Certifying the spin gap of an acyclic C₁₀H₁₂ non-Kekulé diradical in the Hubbard model

The molecule is C₁₀H₁₂, with the SMILES [CH2]C(=C)C=CC=C([CH2])C=C. Its 10 carbons, numbered in that order, have one π orbital each, and the nine bonds are 1–2–3, 4–5–6–7–8, 9–10, 2–4 and 7–9. The Hamiltonian is H = −t Σ hᵢⱼ + U Σ nᵢ↑nᵢ↓, where hᵢⱼ = Σσ (c†ᵢσ cⱼσ + h.c.) hops along a bond. Here t = 1 and U = 4, so energies are in units of t.

For 10 π electrons in this finite lattice model, E(S) is the lowest energy with total spin S. Which spin lies lowest, and by how much?

Bounds are rounded outwards (lower ones down, upper ones up). Gaps and ratios come from the rounded numbers.

The Hückel levels are ±2.031, ±1.788, ±1.119, ±0.651 and 0 (twice), so 10 free electrons leave an open shell, with two in the two orbitals at 0. That level is spanned by |1⟩ − |3⟩ and |1⟩ − |4⟩ + |6⟩ − |8⟩. Atoms 1, 3, 4, 6, 8 and 9 form one sublattice, against four in the other, so Lieb's theorem gives S = 1, but not the size of the gap. The table has the first four of the six possible spins.

S | multiplets | free electrons | E(S) ≤ (Lanczos vector)
0 | 19,404 | −11.18 | −4.965
1 | 29,700 | −11.18 | −5.101
2 | 12,375 | −9.88 | −4.526
3 | 1,925 | −7.64 | −3.508

The trial states suggest Δ = E(0) − E(1) ≈ 0.136, but a positive lower bound on Δ needs a lower bound on E(0) above −5.101. We minimize ⟨H⟩ over moments for which ⟨A†B⟩ is a positive semidefinite matrix, and verify the dual solution in interval arithmetic. The sector enters as ⟨A†Z⟩ = 0 for Z = Σnᵢ − 10 and the total Sᶻ − S and S⁺, which annihilate a multiplet's top state. Moments are averaged over particle–hole conjugation and the symmetry (1↔3). Rung 0 draws A and B from 1, cᵢσ, nᵢ, nᵢ↑nᵢ↓, cᵢ↑cᵢ↓ and the spins Sᵢ, and each later rung adds a family, all together with adjoints, spin-rotated images and i ↔ j.

rung | added | moments | seconds | E(0) ≥ | E(1) ≥ | Δ ≥ | Δ ≤
0 | – | 177 and 313 | 0.2 | −11.179 | −11.179 | −6.078 | 6.214
1 | nᵢ↓cᵢ↑ on the 10 atoms | 230 and 423 | 0.3 | −6.014 | −5.755 | −0.913 | 0.790
2 | Sᶻᵢcⱼ↑ + S⁻ᵢcⱼ↓ on the 9 bonds | 393 and 775 | 1 | −5.432 | −5.342 | −0.331 | 0.377
3 | Sᶻᵢcₖ↑ + S⁻ᵢcₖ↓ on the 10 pairs i, k two bonds apart | 677 and 1384 | 3.2 | −5.239 | −5.231 | −0.138 | 0.266
4 | c†ⱼ↓cᵢ↑cᵢ↓ on the 9 bonds | 1006 and 2078 | 8.1 | −5.232 | −5.225 | −0.131 | 0.260
5 | c†ᵢσ cⱼσ′ and cᵢσ cⱼσ′ on the 9 bonds | 1166 and 2456 | 12 | −5.215 | −5.213 | −0.114 | 0.248
6 | nᵢcⱼ↑ on the 9 bonds | 1557 and 3275 | 25 | −5.184 | −5.187 | −0.083 | 0.222

No rung proves Δ > 0: the last leaves 0.219 between the bounds on E(0), which is 1.6 times the expected gap. The differences of each rung's two lower bounds, −0.259, −0.090, −0.008, −0.007, −0.002 and 0.003 from rung 1 on, are only estimates, and rungs 1, 2, 3, 4 and 5 have the sign opposite to the trial states'.

Fixing Sᶻ = 0 alone could never prove this order, since the triplet has such a component too. At rung 4 the bound with no condition on the spin is −5.263, against −5.232 for S = 0.

Some uncertified moments at rung 6, beside the symmetry-averaged trial states', are:

moment | S = 0, optimum | S = 0, trial | S = 1, optimum | S = 1, trial
⟨Sᶻ₁⟩ | 0.000 | 0.000 | 0.346 | 0.358
⟨Sᶻ₂⟩ | 0.000 | 0.000 | −0.130 | −0.150
⟨Sᶻ₄⟩ | 0.000 | 0.000 | 0.210 | 0.245
⟨Sᶻ₅⟩ | 0.000 | 0.000 | −0.100 | −0.130
⟨Sᶻ₆⟩ | 0.000 | 0.000 | 0.185 | 0.221
⟨Sᶻ₇⟩ | 0.000 | 0.000 | −0.071 | −0.090
⟨Sᶻ₈⟩ | 0.000 | 0.000 | 0.211 | 0.200
⟨Sᶻ₉⟩ | 0.000 | 0.000 | 0.033 | 0.043
⟨h₁₂⟩ | 0.939 | 1.017 | 0.941 | 0.956
⟨h₂₄⟩ | 0.802 | 0.491 | 0.797 | 0.756
⟨h₄₅⟩ | 1.096 | 1.272 | 1.029 | 1.015
⟨h₅₆⟩ | 0.944 | 0.708 | 1.019 | 1.008
⟨h₆₇⟩ | 0.907 | 0.968 | 0.850 | 0.792
⟨h₇₈⟩ | 1.035 | 0.964 | 1.079 | 1.136
⟨h₇₉⟩ | 0.691 | 0.652 | 0.683 | 0.646
⟨h₉,₁₀⟩ | 1.299 | 1.320 | 1.305 | 1.327
electrons per orbital at −1.119 | 1.724 | 1.687 | 1.722 | 1.710
electrons per orbital at −0.651 | 1.610 | 1.593 | 1.589 | 1.603
electrons per orbital at 0.000 | 1.000 | 1.000 | 1.000 | 1.000
electrons per orbital at 0.651 | 0.390 | 0.407 | 0.411 | 0.397

For other values of U the first rungs give these lower bounds on Δ.

U | E(1) ≤ | E(0) ≤ | difference | rung 1 | rung 2 | rung 3 | rung 4 | rung 5
1 | −9.102 | −9.002 | 0.100 | −0.291 | −0.101 | −0.039 | −0.036 | −0.025
2 | −7.420 | −7.281 | 0.139 | −0.571 | −0.204 | −0.091 | −0.085 | −0.070
8 | −2.928 | −2.839 | 0.089 | −0.930 | −0.312 | −0.099 | −0.094 | −0.085
16 | −1.527 | −1.479 | 0.048 | −0.621 | −0.187 | −0.040 | −0.038 | −0.034